The saturation field of a Heisenberg magnet on an infinite decorated chain of four sites per cell

Site i has spin sᵢ and spin vector Sᵢ (ħ = 1). H is the sum of h over all shifts of the site numbers by multiples of 4. When −BΣᵢ Sᵢᶻ is added, the fully polarized state is a ground state exactly when B ≥ B*. Enclose B* for
  (a) h = S₁·S₂ + S₁·S₄ + S₂·S₆ + S₂·S₇ + S₃·S₄ + S₄·S₅ + S₄·S₈, with all spins 1/2
  (b) h = 3S₁·S₂ + 3S₁·S₄ + 4S₂·S₆ + 3S₂·S₇ + 3S₃·S₄ + S₄·S₅ + 3S₄·S₈, with all spins 1/2
  (c) h = S₁·S₂ + S₁·S₄ + S₂·S₆ + S₂·S₇ + S₃·S₄ + S₄·S₅ + S₄·S₈, with all spins 1
  (d) h = 2S₁·S₂ + 2S₁·S₄ + 2S₂·S₆ + 2S₂·S₇ + 2S₃·S₄ + S₄·S₅ + 2S₄·S₈, with spin 3/2 on sites 1, 3 and 4; 2 on site 2

Bounds are rounded outwards (lower ones down, upper ones up). Percentages come from the rounded numbers as printed.

(a) Put nᵢ = sᵢ − Sᵢᶻ ≥ 0 and let J be the couplings. Counted from the polarized state, the energy is Σ Jnᵢnⱼ + Σ (B − Σⱼ Jsⱼ)nᵢ plus the transverse exchange. With |A|² = A†A, that exchange is the cross part of W/2, where
  W = (1/4)|2S₁⁺ + S₂⁺|² + (1/6)|3S₁⁺ + S₂⁺|² + |S₂⁺ + S₆⁺|² + (1/2)|S₂⁺ + S₇⁺|² + (1/12)|2S₂⁺ + 3S₇⁺|² + (1/4)|4S₃⁺ + S₄⁺|² + |S₄⁺ + S₅⁺ + S₈⁺|² + translates.
The rest of W is Σ κᵢSᵢ⁻Sᵢ⁺, and Sᵢ⁻Sᵢ⁺ = nᵢ(2sᵢ + 1 − nᵢ) ≤ 2sᵢnᵢ. Both W and Σ Jnᵢnⱼ are nonnegative and can be dropped. So no number of flips lowers the energy once B ≥ Σⱼ Jsⱼ + κᵢsᵢ at every site:
site | Σⱼ Jsⱼ | κᵢ | field
1 | 3/2 | 1 + 3/2 + 1 = 7/2 | 13/4
2 | 2 | 1/4 + 1/6 + 1 + 1 + 1/2 + 1/3 = 13/4 | 29/8
3 | 1 | 1/2 + 3/4 + 4 = 21/4 | 29/8
4 | 5/2 | 1/4 + 1 + 1 = 9/4 | 29/8
So B* ≤ 29/8.

One magnon, made by Σ uᵢSᵢ⁻, lowers the energy if B < Σ Jsᵢsⱼ(uᵢ − uⱼ)²/Σ sᵢuᵢ². With u = (0, −1, −1, 4), changing sign from cell to cell,
  B* ≥ [(1/4)·1² + (1/2)·4² + (1/2)·2² + (1/4)·5² + (1/4)·8²]/[1² + (1/2)·4²] = 65/18 ≥ 3.6111.

Hence 3.6111 ≤ B* ≤ 3.625, a gap of 0.38% of the lower bound.

(b) Now
  W = (3/4)|4S₁⁺ + S₂⁺|² + |S₁⁺ + S₄⁺|² + 4|S₂⁺ + S₆⁺|² + (3/4)|S₂⁺ + 4S₇⁺|² + 3|S₃⁺ + S₄⁺|² + 2|S₄⁺ + S₈⁺|² + (1/2)|S₄⁺ + 2S₅⁺ + 2S₈⁺|² + translates.
It is enough that B reach these fields:
site | Σⱼ Jsⱼ | κᵢ | field
1 | 7/2 | 12 + 1 + 2 = 15 | 11
2 | 7 | 3/4 + 4 + 4 + 3/4 = 19/2 | 47/4
3 | 3 | 12 + 3 = 15 | 21/2
4 | 13/2 | 1 + 3 + 2 + 2 + 1/2 + 2 = 21/2 | 47/4
So B* ≤ 47/4.

With u = (−1, 5, 1, 0), changing sign from cell to cell,
  B* ≥ [(3/2)·6² + (7/4)·1² + 10²]/[1² + (1/2)·5²] = 623/54 ≥ 11.5370.

Hence 11.5370 ≤ B* ≤ 11.75, a gap of 1.8% of the lower bound.

(c) Now
  W = (1/4)|2S₁⁺ + S₂⁺|² + (1/6)|3S₁⁺ + S₂⁺|² + |S₂⁺ + S₆⁺|² + (1/2)|S₂⁺ + S₇⁺|² + (1/12)|2S₂⁺ + 3S₇⁺|² + (1/4)|4S₃⁺ + S₄⁺|² + |S₄⁺ + S₅⁺ + S₈⁺|² + translates.
It is enough that B reach these fields:
site | Σⱼ Jsⱼ | κᵢ | field
1 | 3 | 1 + 3/2 + 1 = 7/2 | 13/2
2 | 4 | 1/4 + 1/6 + 1 + 1 + 1/2 + 1/3 = 13/4 | 29/4
3 | 2 | 1/2 + 3/4 + 4 = 21/4 | 29/4
4 | 5 | 1/4 + 1 + 1 = 9/4 | 29/4
So B* ≤ 29/4.

With u = (0, −1, −1, 4), changing sign from cell to cell,
  B* ≥ [1² + 2·4² + 2·2² + 5² + 8²]/[2·1² + 4²] = 65/9 ≥ 7.2222.

Hence 7.2222 ≤ B* ≤ 7.25, a gap of 0.38% of the lower bound.

(d) Now
  W = (1/2)|4S₁⁺ + S₂⁺|² + |S₁⁺ + S₄⁺|² + 2|S₂⁺ + S₆⁺|² + (1/2)|S₂⁺ + 4S₇⁺|² + 2|S₃⁺ + S₄⁺|² + |S₄⁺ + S₈⁺|² + |S₄⁺ + S₅⁺ + S₈⁺|² + translates.
It is enough that B reach these fields:
site | Σⱼ Jsⱼ | κᵢ | field
1 | 17/2 | 8 + 1 + 1 = 10 | 47/2
2 | 14 | 1/2 + 2 + 2 + 1/2 = 5 | 24
3 | 7 | 8 + 2 = 10 | 22
4 | 27/2 | 1 + 2 + 1 + 1 + 1 + 1 = 7 | 24
So B* ≤ 24.

With u = (−2, 8, 2, −1), changing sign from cell to cell,
  B* ≥ [12·10² + (9/2)·1² + 8·16² + (27/4)·3² + (9/2)·2²]/[3·2² + 2·8² + (3/2)·1²] ≥ 23.5424.

Hence 23.5424 ≤ B* ≤ 24, a gap of 1.9% of the lower bound.